Which solvable potential comes closest to an ion with a frozen exponential core?

In the continuum in three dimensions, H = −½∇² + V(r) in atomic units, with V(r) = −6/r − 2(1/r + 3)e^(−6r). With n radial nodes, bound the levels (n = 0, ℓ = 1), (n = 1, ℓ = 0), (n = 0, ℓ = 2) and (n = 2, ℓ = 0) by pointwise comparison with solvable potentials. Errors, in brackets, are relative to the binding energy.

Bounds are rounded outwards (lower ones down, upper ones up). Errors and the gap come from the printed numbers.

Let U be V plus the centrifugal term. If U − W ≥ c everywhere, min–max puts each level above c plus W's level, and U − W ≤ c puts it below. Each c is proved in interval arithmetic, for rounded parameters. Only some of the forms tried are listed. On each side the last is the best, leaving aside any that barely improves on a simpler one or whose fitted range far exceeds the state's radius. Errors are measured from the middle of the node count's interval.

For n = 0, ℓ = 1, U = −6/r − 2(1/r + 3)e^(−6r) + 1/r², and a validated node count gives −4.9526 < E < −4.9525.
- The Kratzer form, W = ½[s(s − 1)/r² − b/r], has the level ½[−b²/(2n + 2s)²]. With s = 1.79 and b = 11.2: W = 0.70705/r² − 5.6/r and U − W ≥ −0.188, tightest at r ≈ 0.34. Adding ½[−(11.2/3.58)²] ≈ −4.894 gives E ≥ −5.09 (2.8%).
- The Eckart form, W = ½[s(s − 1)α²/sinh²(αr) − bα coth(αr)], has the level ½[−b²/(2n + 2s)² − α²(n + s)²] if b > 2α(n + s)². With α = 0.6, s = 1.88 and b = 12.7: W = 0.297792/sinh²(0.6r) − 3.81 coth(0.6r) and U − W ≥ 1.3162, tightest at r ≈ 0.28. Adding ½[−(12.7/3.76)² − 1.128²] ≈ −6.3405 gives E ≥ −5.025 (1.5%).
- The oscillator form, W = ½[s(s − 1)/r² + b²r²], has the level ½[b(4n + 2s + 1)]. With s = 2 and b = 2.41: W = 1/r² + 2.90405r² and U − W ≤ −8.921, tightest at r ≈ 1.0. Adding ½[2.41·5] ≈ 6.025 gives E ≤ −2.89 (42%).
- Coulomb, with s = 2 and b = 13.2: W = 1/r² − 6.6/r and U − W ≤ 0.745, tightest at r ≈ 0.60. Adding ½[−(13.2/4)²] ≈ −5.445 gives E ≤ −4.70 (5.1%).
- From above, the search found no gain from moving s away from 2 in the Coulomb and oscillator forms.
The gap is 6.6%. This is how far the two best curves lie from U:
r | 0.22 | 0.4 | 0.69 | 1.1 | 1.6
probability inside r | 2% | 14% | 50% | 85% | 98%
Eckart, below | 0.080 | 0.043 | 0.028 | 0.040 | 0.203
Coulomb, above | 2.049 | 0.243 | 0.017 | 0.210 | 0.370

For n = 1, ℓ = 0, U = −6/r − 2(1/r + 3)e^(−6r), and a validated node count gives −5.323 < E < −5.322.
- Coulomb, with s = 1 and b = 16: W = −8/r and U − W ≥ 0, tightest at r = ∞. Adding ½[−(16/4)²] ≈ −8.000 gives E ≥ −8.00 (50%).
- Kratzer, with s = 0.88 and b = 13.8: W = −0.0528/r² − 6.9/r and U − W ≥ 0, tightest at r ≈ 0.10 and ∞. Adding ½[−(13.8/3.76)²] ≈ −6.735 gives E ≥ −6.74 (27%).
- Eckart, with α = 0.98, s = 0.98 and b = 15.5: W = −0.00941192/sinh²(0.98r) − 7.595 coth(0.98r) and U − W ≥ 4.035, tightest at r ≈ 0.84. Adding ½[−(15.5/3.96)² − 1.9404²] ≈ −9.543 gives E ≥ −5.51 (3.5%).
- Coulomb, with s = 1 and b = 13.2: W = −6.6/r and U − W ≤ 0.745, tightest at r ≈ 0.60. Adding ½[−(13.2/4)²] ≈ −5.445 gives E ≤ −4.70 (12%).

For n = 0, ℓ = 2, U = −6/r − 2(1/r + 3)e^(−6r) + 3/r², and a validated node count gives −2.0163 < E < −2.0162.
- Kratzer, with s = 2.89 and b = 11.5: W = 2.73105/r² − 5.75/r and U − W ≥ −0.0582, tightest at r ≈ 2.2. Adding ½[−(11.5/5.78)²] ≈ −1.9793 gives E ≥ −2.038 (1.1%).
- Oscillator, with s = 3 and b = 0.84: W = 3/r² + 0.3528r² and U − W ≤ −4.409, tightest at r ≈ 2.0. Adding ½[0.84·7] ≈ 2.940 gives E ≤ −1.46 (28%).
- Coulomb, with s = 3 and b = 12: W = 3/r² − 6/r and U − W ≤ 0, tightest at r = ∞. Adding ½[−(12/6)²] ≈ −2.0000 gives E ≤ −2.000 (0.81%).

For n = 2, ℓ = 0, U = −6/r − 2(1/r + 3)e^(−6r), and a validated node count gives −2.223 < E < −2.222.
- Coulomb, with s = 1 and b = 16: W = −8/r and U − W ≥ 0, tightest at r = ∞. Adding ½[−(16/6)²] ≈ −3.556 gives E ≥ −3.56 (60%).
- Kratzer, with s = 0.79 and b = 13.3: W = −0.08295/r² − 6.65/r and U − W ≥ 0, tightest at r = ∞. Adding ½[−(13.3/5.58)²] ≈ −2.841 gives E ≥ −2.85 (28%).
- Eckart, with α = 0.41, s = 0.96 and b = 14.9: W = −0.00322752/sinh²(0.41r) − 3.0545 coth(0.41r) and U − W ≥ 1.528, tightest at r ≈ 2.0. Adding ½[−(14.9/5.92)² − 1.2136²] ≈ −3.904 gives E ≥ −2.38 (7.1%).
- Coulomb, with s = 1 and b = 12: W = −6/r and U − W ≤ 0, tightest at r = ∞. Adding ½[−(12/6)²] ≈ −2.000 gives E ≤ −2.00 (10%).

By these comparisons, the step from (n = 1, ℓ = 0) up to (n = 0, ℓ = 1) is between −0.4 and 0.9, which leaves their order open.